Ranking 4 shapes of H₆⁵⁺

Shape I: Sites 1–6 are fixed at (0,1,1), (1,0,0), (1,0,2), (1,2,2), (2,1,1) and (3,2,2), in units of 1.6/√3.
Shape II: Sites 1–6 are fixed at (0,0,0), (0,0,2), (1,1,1), (1,1,3), (2,2,2) and (2,2,4), in units of 1.6/√3.
Shape III: Sites 1–6 are fixed at (0,0,2), (1,1,1), (2,0,0), (2,2,0), (3,1,1) and (4,2,2), in units of 1.6/√3.
Shape IV: Sites 1–6 are fixed at (0,1,0), (0,3,0), (1,0,1), (1,2,1), (2,1,0) and (3,2,1), in units of 1.6/√3.
Each site holds a proton. An electron in ℝ³ has H = −½Δ − Σ Zᵢ/rᵢ in atomic units, Zᵢ being the 6 charges and rᵢ its distances to them. How do I, II, III and IV rank by the ground energy E, and by E + U with the nuclear repulsion U?

Bounds are rounded outwards (lower ones down, upper ones up). Differences and the percentage come from the printed bounds.

First, each one's point group, its repulsion, and the upper bound from an atomic orbital exp(−Zᵢrᵢ) on the best site:
I (C₁): U = 7/1.6 + 4/√(10.24/3) + 2/√(20.48/3) + 1/√(28.16/3) + 1/3.2 is in [7.9444, 7.9445]. Site 5 feels the potential 4/1.6 + 1/1.85 ≈ 3.04, and gives E ≤ −3.23.
II (C₂h): U = 6/1.6 + 3/√(10.24/3) + 1/√(20.48/3) + 2/√(28.16/3) + 2/3.2 + 1/√20.48 is in [7.2552, 7.2553]. Site 3 feels the potential 3/1.6 + 1/1.85 + 1/3.06 ≈ 2.74, and gives E ≤ −3.00.
III (C₂): U = 6/1.6 + 2/√(10.24/3) + 2/√(20.48/3) + 2/√(28.16/3) + 2/3.2 + 1/√(51.2/3) is in [7.1178, 7.1179]. Site 2 feels the potential 3/1.6 + 1/1.85 + 1/3.06 ≈ 2.74, and gives E ≤ −3.00.
IV (C₁): U = 6/1.6 + 4/√(10.24/3) + 2/√(20.48/3) + 3/√(28.16/3) is in [7.6597, 7.6598]. Site 4 feels the potential 3/1.6 + 2/1.85 ≈ 2.96, and gives E ≤ −3.18.

By Lieb's monotonicity theorem, E can't fall if none of the 15 distances shrinks.
E(I) ≤ E(II): sending I's sites 1–6 to II's 3, 1, 2, 5, 4, 6 stretches R₂₄ from 2.61 to 3.2, R₂₅ from 1.6 to 3.06, R₂₆ from 3.2 to 4.53, R₃₄ from 1.85 to 2.61 and R₃₆ from 2.61 to 3.2.
E(I) ≤ E(III): sending I's sites 1–6 to III's 2, 1, 3, 4, 5, 6 stretches R₂₃ from 1.85 to 2.61, R₂₄ from 2.61 to 3.2, R₂₅ from 1.6 to 3.06, R₂₆ from 3.2 to 4.13, R₃₆ from 2.61 to 3.2 and R₄₆ from 1.85 to 2.61.

Write E = −k²/2. Relative to −½Δ + k²/2, each k/rᵢ has the eigenvalue 1/n on the nth shell of Sturmians (hydrogen orbitals with exponent k) about its site. Raising these to 1/(N+1) past shell N can only strengthen the attraction, and dropping them only weaken it, so finite matrices enclose E (Birman–Schwinger). The table has these enclosures, and how many of the 6 pairs they order.
N | I | II | III | IV | by E | by E+U | time
2 | [−4.17, −2.60] | [−4.05, −2.31] | [−4.07, −2.33] | [−4.12, −2.49] | 0 | 0 | 70 ms
4 | [−3.78, −3.63] | [−3.51, −3.25] | [−3.53, −3.25] | [−3.68, −3.52] | 3 | 4 | 0.1 s
6 | [−3.754, −3.729] | [−3.466, −3.422] | [−3.484, −3.445] | [−3.657, −3.630] | 5 | 6 | 0.4 s
8 | [−3.749, −3.737] | [−3.458, −3.442] | [−3.477, −3.461] | [−3.651, −3.638] | 6 | 6 | 2.7 s

With the best bounds above, the differences in E are IV − I in [0.086, 0.111], III − IV in [0.161, 0.190] and II − III in [0.003, 0.035]. So I < IV < III < II. The widest enclosure is 5.7% of the least difference between I and II, 0.279. Despite a smaller U, III binds the electron better than II. The differences in E + U are II − III in [0.140, 0.173], IV − II in [0.195, 0.225] and I − IV in [0.173, 0.199]. So III < II < IV < I.